Weighted cluster bounds for the t–J–V model on the chain at n = 2/5

Spin-½ electrons move on an infinite one-dimensional lattice, and the operators c are projected so that no site is doubly occupied. The bonds are j–(j+1). Each site has two bonds.

  H = Σ_bonds [−t T_ij + V n_i n_j + J(S_i·S_j − (1/4) n_i n_j)],

with T_ij = Σ_σ (c†_iσ c_jσ + h.c.), n_i = n_i↑ + n_i↓ and S_i the spin at i. Here t = 1, V = 3 and J = 2. There are n = 2/5 electrons per site, and e is the ground-state energy per site. How well do clusters of 2 to 10 sites bound e from below?

Bounds are rounded outwards (lower ones down, upper ones up), and a tiny safety margin can shift even round values. Unless stated otherwise, gaps and percentages come from the printed numbers.

Single bonds. First write H as a sum of two-site operators h.
  1 per cell: h = −T_12 + 2 S_1·S_2 + 2.5 n_1 n_2. With N = 0 to 2 electrons the lowest levels are 0, −1 and 1.
A bond holds N = 4/5 on average, and the cheapest mixture has N = 0 and 1, with weights 1/5 and 4/5, so e ≥ 1/5 × (0) + 4/5 × (−1) = −0.8000.

Upper bounds come from trial states. Uncorrelated sites, filled at random, have energy 0.4. A Fermi sea with one fixed spin direction on each site (a net spin of 0.20 per site) gives e ≤ −0.4003. Matrix-product states of bond dimension 16, 40 and 100 give e ≤ −0.5250, −0.5262 and −0.5265. A gap is the distance from a lower bound to −0.5265, relative to the energy 0.4 + 0.5265 = 0.9265 gained over the uncorrelated sites.

Anderson's clusters. Averaging a ground state over the lattice's symmetries keeps its energy and gives equivalent terms equal means. So if a cluster operator h has the same total coefficient, for each type of term, as one cell of H − μ Σ n_i, then e − 0.4μ = ⟨h⟩, which is at least the lowest level λ of h over all sectors of particle number and Sᶻ. Each bound has its own best μ, and a cluster's means refer to a mixture of the lowest states of h with the right density. The table gives the lower bound on e when each total is shared equally, and when the shares are optimized.
row | sites | bonds | largest sector | equal weights | optimized | gap | seconds
(a) | 0 1 2 | 2 | 6 | −0.6657 | −0.6592 | 14% | <0.1
(b) | 0 1 2 3 | 3 | 12 | −0.6158 | −0.6001 | 7.9% | <0.1
(c) | 0 1 2 3 4 | 4 | 30 | −0.6471 | −0.6001 | 7.9% | <0.1
(d) | 0 1 2 3 4 5 | 5 | 90 | −0.5847 | −0.5641 | 4.1% | 0.1
(e) | 0 1 2 3 4 5 6 | 6 | 210 | −0.5865 | −0.5555 | 3.1% | 0.3
(f) | 0 1 2 3 4 5 6 7 | 7 | 560 | −0.5786 | −0.5493 | 2.5% | 0.6
(g) | 0 1 2 3 4 5 6 7 8 | 8 | 1680 | −0.5700 | −0.5442 | 1.9% | 1
(h) | 0 1 2 3 4 5 6 7 8 9 | 9 | 4200 | −0.5792 | −0.5442 | 1.9% | 8
With equal weights (c), (e) and (h) each lose to some smaller cluster. Optimized, (d) with 6 sites beats every equal-weight row.

Number the sites as listed, from 1. Row (a) has bonds 12 23. Its optimized weights, at μ = 0.33, round to
  h = −(T_12 + T_23)/2 + 2(S_1·S_2 + S_2·S_3)/2 + 2.5(n_1 n_2 + n_2 n_3)/2 − 0.35(n_1 + n_3)/2 + 0.02 n_2.
With 0, 1, 2, … electrons the lowest levels are about 0.00, −0.791, −0.790, 1.17. The proved minimum gives e ≥ −0.7913 + 0.33 × 0.4 = −0.6593. A separate certificate, not shown, has less rounded coefficients, and its own minimum over all particle numbers gives −0.6592.

Row (b) has bonds 12 23 34. Its optimized weights, at μ = −0.25, round to
  h = −0.5(T_12 + T_34)/2 − 0.5 T_23 + 1.29(S_1·S_2 + S_3·S_4)/2 + 0.71 S_2·S_3 + 1.72(n_1 n_2 + n_3 n_4)/2 + 0.78 n_2 n_3 + 0.25(n_2 + n_3)/2.
The levels are about 0.00, −0.500, −0.500, 0.05, 1.69. The proved minimum gives e ≥ −0.5001 − 0.25 × 0.4 = −0.6001.

Row (d) has bonds 12 23 34 45 56. Its optimized weights, at μ = 0.15, round to
  h = −0.22(T_12 + T_56)/2 − 0.49(T_23 + T_45)/2 − 0.29 T_34 + 0.76(S_1·S_2 + S_5·S_6)/2 + 0.88(S_2·S_3 + S_4·S_5)/2 + 0.36 S_3·S_4 + 0.79(n_1 n_2 + n_5 n_6)/2 + 1.11(n_2 n_3 + n_4 n_5)/2 + 0.6 n_3 n_4 − 0.07(n_1 + n_6)/2 − 0.04(n_2 + n_5)/2 − 0.04(n_3 + n_4)/2.
The levels are about 0.00, −0.46, −0.625, −0.623, −0.46, 0.19, 1.38. The proved minimum gives e ≥ −0.6248 + 0.15 × 0.4 = −0.5648. A separate certificate with less rounded coefficients gives −0.5641.

Row (g) has bonds 12 23 34 45 56 67 78 89. In its certificate, at μ = 0.07, h is the sum over rows of the coefficient times the average of the operators.
operators | equal share | mean at equal shares (uncertified) | optimized coefficient, rounded
T_ij, total −1:
  T_12, T_89 | 1/4 | 0.81 | −0.07
  T_23, T_78 | 1/4 | 0.50 | −0.2
  T_34, T_67 | 1/4 | 0.59 | −0.32
  T_45, T_56 | 1/4 | 0.56 | −0.41
S_i·S_j, total 2:
  S_1·S_2, S_8·S_9 | 1/4 | −0.01 | 0.17
  S_2·S_3, S_7·S_8 | 1/4 | −0.05 | 0.38
  S_3·S_4, S_6·S_7 | 1/4 | −0.02 | 0.65
  S_4·S_5, S_5·S_6 | 1/4 | −0.02 | 0.8
n_i n_j, total 2.5:
  n_1 n_2, n_8 n_9 | 1/4 | 0.02 | 0.23
  n_2 n_3, n_7 n_8 | 1/4 | 0.06 | 0.48
  n_3 n_4, n_6 n_7 | 1/4 | 0.03 | 0.81
  n_4 n_5, n_5 n_6 | 1/4 | 0.04 | 0.98
n_i, total −0.07:
  n_1, n_9 | 2/9 | 0.42 | −0.01
  n_2, n_8 | 2/9 | 0.45 | −0.01
  n_3, n_7 | 2/9 | 0.33 | −0.02
  n_4, n_6 | 2/9 | 0.42 | −0.02
  n_5 | 1/9 | 0.34 | −0.01
The levels are about 0.00, −0.34, −0.52, −0.573, −0.572, −0.52, −0.36, −0.003, 0.58, 1.53. The proved minimum gives e ≥ −0.5729 + 0.07 × 0.4 = −0.5449. A separate certificate with less rounded coefficients gives −0.5442. Equal weights let ⟨T_12⟩ exceed ⟨T_23⟩ by 0.31, and the optimum brings both to about 0.60.

Reweighting (g) gains 0.0258, or 59% of its gap at equal weights. By the unrounded bounds of separate runs, reweighting only T_ij gives 82% of that gain, only n_i gives 21%, only n_i n_j gives 21% and only S_i·S_j gives 19%. Reweighting all but T_ij gives 62%, all but n_i gives over 99%, all but n_i n_j gives 89% and all but S_i·S_j gives 94%.

The gap 0.0177 of (g) splits among the terms of H by the difference of their uncertified means:
term | coefficient per site | mean in the bound | in the best trial state | part of the gap
T_ij | −1 | 0.5977 | 0.5844 | 0.0133
S_i·S_j | 2 | −0.0279 | −0.0272 | 0.0014
n_i n_j | 2.5 | 0.0437 | 0.0449 | 0.0030

Result: −0.5442 ≤ e ≤ −0.5265, a gap of 1.9%. The lower bound comes from the separate certificate for row (g). The best mean-field energy found, −0.4003, is too high by 0.1262 to 0.1439.